Five neutrons in the 0i13/2 shell with pairing and a quadrupole force: bounds on the lowest I = 7/2 level

Five neutrons occupy one j = 13/2 orbit, a finite basis of 14 states, as in the simplest model of ¹⁸⁷Pb on a ¹⁸²Pb core. In MeV,
H = −1.5 n₀ − 0.82 n₂ − 0.44 n₄ + 0.02 n₆ + 0.41 n₈ + 0.48 n₁₀ − 0.05 n₁₂,
where n_J counts the pairs of angular momentum J = 0, 2, …, 12. The pair energies are those of a quadrupole–quadrupole attraction, rounded, with a further 0.5 MeV of attraction for J = 0. Bound E, the lowest of the five levels with total spin I = 7/2.

Bounds are rounded outwards (lower ones down, upper ones up), and the certificate's collected terms down. Gaps and percentages come from the printed numbers.

⟨H⟩ depends only on the mean n_J ≥ 0, so minimizing it under any conditions that every state obeys bounds E from below. There are 5·4/2 = 10 pairs, so E ≥ 10·(−1.5) = −15. Written as a sum over pairs, I² fixes X = 6 n₂ + 20 n₄ + 42 n₆ + 72 n₈ + 110 n₁₀ + 156 n₁₂ at I(I + 1) + 5·3·j(j + 1) = 63/4 + 2925/4 = 747. These sum rules give −8.057, at n₀ = 271/52 and n₁₂ = 249/52.

The square of the rank-k multipole operator (k = 2, …, 13) can't be negative. Recoupled into pairs, it is G_k = 5 + 2 Σ R_k(J) n_J ≥ 0, with R_k(J) = −14{13/2 13/2 J; 13/2 13/2 k} (a 6j symbol). With v particles unpaired (the seniority), the quasi-spin Casimir gives n₀ = (5 − v)(11 − v)/28. The levels divide into 1 with v = 3 and 4 with v = 5, so n₀ ≤ 4/7.

Of these 13 inequalities the minimum violates seven. Each step imposes the violated one that raises the bound most. Only the closest runners-up are named, and bounds come from the unrounded minima.
1. G₃ = 5 − (48620 n₀ + 31603 n₂ + 2105 n₄ − 19994 n₆ − 16654 n₈ + 10725 n₁₀ + 17303 n₁₂)/24310 is −8.83 there. Imposing G₃ ≥ 0 gives E ≥ −4.028, at n₀ ≈ 2.60, n₆ ≈ 3.57 and n₁₂ ≈ 3.83. In its place, G₁₃ (which was −5.4) would give −4.343, n₀ ≤ 4/7 would give −5.045 and G₅ (which was −9.3) would give −5.091.
2. Imposing n₀ ≤ 4/7 gives E ≥ −3.531, at n₀ = 4/7, n₂ ≈ 0.3707, n₄ ≈ 4.914 and n₁₂ ≈ 4.144. In its place, G₇ (which was −3.2) would give −3.851, G₅ (which was −3.2) would give −3.869 and G₁₁ (which was −3.1) would give −3.869.
3. G₄ = 5 + (7956 n₀ + 3519 n₂ − 2263 n₄ − 3006 n₆ + 1494 n₈ + 2349 n₁₀ − 3861 n₁₂)/3978 is −0.347 there. Imposing G₄ ≥ 0 gives E ≥ −3.486, at n₀ = 4/7, n₂ ≈ 0.646, n₄ ≈ 4.32, n₆ ≈ 0.349 and n₁₂ ≈ 4.12.
Now all 13 hold. For a certificate, subtract the conditions with rounded multipliers, collect terms, and give all 10 pairs the lowest coefficient:
H ≥ H − 0.4085 G₃ − 0.5071 (4/7 − n₀) − 0.1289 G₄ − 0.005126 (X − 747)
≥ 0.85235 − 0.43370 n₀ − 0.43374 n₂ − 0.43382 n₄ − 0.43387 n₆ − 0.28734 n₈ + 0.02024 n₁₀ − 0.43380 n₁₂
≥ 0.85235 − 10·0.43387 ≥ −3.487. The unrounded certificate, which isn't printed, proves the stronger −3.486.
Leaving out one group at a time, the linear program falls to −5.045 without the odd-rank G_k, to −3.851 without seniority and to −3.531 without the even-rank G_k.

Trial states in this sector bound E from above. The one of seniority 3, with n_J ≈ 0.57, 0.59, 1.49, 1.25, 1.69, 3.24, 1.18, gives E ≤ 0.215. One of greatest G₂, with n_J ≈ 0.09, 1.51, 1.80, 1.01, 1.91, 1.11, 2.56, gives E ≤ −0.955. The best I = 7/2 vector in 93 determinants (30 ms), with n_J ≈ 0.12, 1.42, 1.88, 1.03, 1.83, 1.17, 2.54, gives E ≤ −0.963. The best vector's excess of 2.524 MeV over −3.487 comes from the certificate's terms (multiplier times value in the unrounded state), led by 0.4085·2.53 for G₃ (41%), 0.45411·1.17 for n₁₀ (21%), 0.1289·3.55 for G₄ (18%), 0.14653·1.83 for n₈ (11%) and 0.5071·0.451 for (4/7 − n₀) (9%).

For O of the form a†a†a† (T1) or a†a†a (T2), the three-body terms of O†O + OO† ≥ 0 cancel, which leaves 34 matrix conditions on the n_J, of size ≤ 7. Step 3 violates 17, above all T2 at rank 19/2. That one implies 35 n₀ − 10 n₂ − 28 n₄ + 47 n₆ + 87 n₈ + 48 n₁₀ − 22 n₁₂ ≥ 0, where step 3 has −182, and this cut alone gives −3.224. With all 34, a minimum (uncertified) has n_J ≈ 0.57, 1.35, 1.95, 1.59, 0.57, 0.61, 3.37.
conditions | E ≥ | gap | time
sum rules | −8.057 | 423% | <1 ms
linear program | −3.486 | 150% | <1 ms
+ T1 | −3.239 | 136% | 20 ms
+ T2 | −2.428 | 87% | 60 ms
Gaps to the upper bound are shares of the 1.677 MeV of binding below 0.714, the mean energy of all states. So −2.428 ≤ E ≤ −0.963 MeV, with the lower bound from the T2 row, whose own certificate isn't printed.

Nearby spins have these numbers of levels, two lower bounds and upper bound.
I | levels | linear program | + T1, T2 | E ≤
1/2 | 1 | −3.273 | −2.215 | −0.367
3/2 | 3 | −3.548 | −2.495 | −0.033
5/2 | 5 | −3.522 | −2.467 | −0.898
7/2 | 5 | −3.486 | −2.428 | −0.963
9/2 | 7 | −3.440 | −2.376 | −1.899
11/2 | 7 | −3.384 | −2.310 | −1.956
13/2 | 8 | −3.621 | −2.586 | −1.959
15/2 | 8 | −3.240 | −2.122 | −1.466
The ground state lies at or below −1.959. Run on all 22 possible spins, listed or not, the linear program leaves I ≤ 29/2 for it, the least bound among the rest being −1.949 at I = 33/2. Adding T1 and T2 leaves I ≤ 17/2, the least bound among the rest being −1.900 at I = 31/2, where only the linear program was run.